Lower bounds from smaller clusters, for charges (+4, −1, −1, −1) of masses (10, 10, 1, 1) in a plane

Four point charges move in a continuous plane, with H = Σ pᵢ²/2mᵢ + Σᵢ<ⱼ qᵢqⱼ/rᵢⱼ and ħ = 1. Particles 1 to 4 have charges +4, −1, −1, −1 and masses 10, 10, 1, 1. E is the bottom of the spectrum, at zero total momentum, with identical particles symmetric in space. Labels such as 12 name groups of particles. Bound E by splitting H.

Bounds are rounded outwards (lower ones down, upper ones up). Gaps, and percentages of them, come from the printed numbers.

If H is split into pieces, E is at least the sum of their ground energies. An attraction −g/r with kinetic energy νk²/2, where the momentum k is conjugate to the separation, has the ground energy −2g²/ν. An isolated pair has ν = 1/mᵢ + 1/mⱼ:
attracting pairs | g | ν | energy alone
12 | 4 | 0.2 | −160
13, 14 | 4 | 1.1 | −29.09

Drop the repulsions (23, 24, 34) and divide each particle's kinetic energy equally among its attractions. Rounded down, the pairs get ν₁₂ = 2/15; ν₁₃ = ν₁₄ = 31/30, so E ≥ −2[16/(2/15) + 2 × 16/(31/30)] ≥ −301.94. Better, particle 1 gives all to 12. Then ν₁₂ = 0.2; ν₁₃ = ν₁₄ = 1, and E ≥ −2[16/0.2 + 2 × 16/1] = −224.00.

At zero total momentum p₁ can be eliminated, and any combination Σcₙpₙ with cⱼ − cᵢ = 1 (and c₁ = 0) is conjugate to the separation of i and j. A semidefinite program picks
k₁₂ = p₂ + 0.42p₃ + 0.42p₄, ν₁₂ = 0.1993
k₁₃ = 0.015p₂ + p₃ + 0.03p₄, ν₁₃ = 1.062
k₁₄ = 0.015p₂ + 0.03p₃ + p₄, ν₁₄ = 1.062
To three decimals, Σνk² is 0.2p₂² + 1.098p₃² + 1.098p₄² + 0.2p₂·p₃ + 0.2p₂·p₄ + 0.198p₃·p₄, and twice the kinetic energy is 0.2p₂² + 1.1p₃² + 1.1p₄² + 0.2p₂·p₃ + 0.2p₂·p₄ + 0.2p₃·p₄. Unrounded, the latter minus the former is positive semidefinite. So E ≥ −2[16/0.1993 + 2 × 16/1.062] ≥ −220.83.

A triple can also keep part of a repulsion. Each takes a positive part of the kinetic form, which fixes its three ν (rounded here, with their shares of the isolated values; the rest of each is spent in triples that lack that pair). Its energy is at least inf (hφ)/φ for its Hamiltonian h and any φ > 0 (Barta). Here log φ is a polynomial of 255 terms in compactified distances, and Bernstein expansions verify the infimum. With optimized shares:
123 (and likewise 124): potential −2/r₁₂ − 1.88/r₁₃ + 1/r₂₃, with ν₁₂ = 0.09997 (50%), ν₁₃ = 0.39352 (36%), ν₂₃ = 0.37309 (34%). Its pair 12 alone would have −80.02, and the triple is above −85.043.
134: potential −2.12/r₁₃ − 2.12/r₁₄ + 1/r₃₄, with ν₁₃ = 0.6941 (63%), ν₁₄ = 0.6941 (63%), ν₃₄ = 1.2470 (62%). Its pair 13 alone would have −12.95, and the triple is above −19.587.
So E ≥ −2 × 85.043 − 19.587 ≥ −189.68.

From above, 200 correlated Gaussians give E ≤ −188.55, in ball arithmetic. Relative to that energy:
pieces | E ≥ | gap | seconds
pairs, equal shares | −301.94 | 60% | –
pairs, tuned shares | −224.00 | 19% | –
pairs, mixed momenta | −220.83 | 17% | 0.01
triples | −189.68 | 0.60% | 51
Thus −189.68 ≤ E ≤ −188.55, from the row for triples. Triples close 96% of the gap that pairs leave.

The rest is uncertified. The triples' own trial energies add up to −188.73, so up to about 84% of their gap comes from bounding them, and the rest from the splitting. With the repulsions dropped, the best triples would give about −220. In the Gaussian state the repulsion is 20.0 (23, 24) and 5.66 (34), or 79% of the pairs' gap of 32.28. Each triple's mean in that state exceeds its bound. The last column is the loss, relative to |E|, of the best splitting without that triple and its copies.
triple | mean | excess, over all copies | loss without it
123 (×2) | −84.565 | 0.956 | 12%
134 | −19.423 | 0.164 | 3.2%

The relaxations' optimal ⟨1/r⟩, beside the Gaussian state's:
pairs | coupling | pairs' optimum | triples' optimum | Gaussians
12 | −4 | 80.3 | 80 | 79.8
13, 14 | −4 | 15.1 | 11 | 10.5
23, 24 | +1 | dropped | 9.9 | 9.98
34 | +1 | dropped | 5.5 | 5.66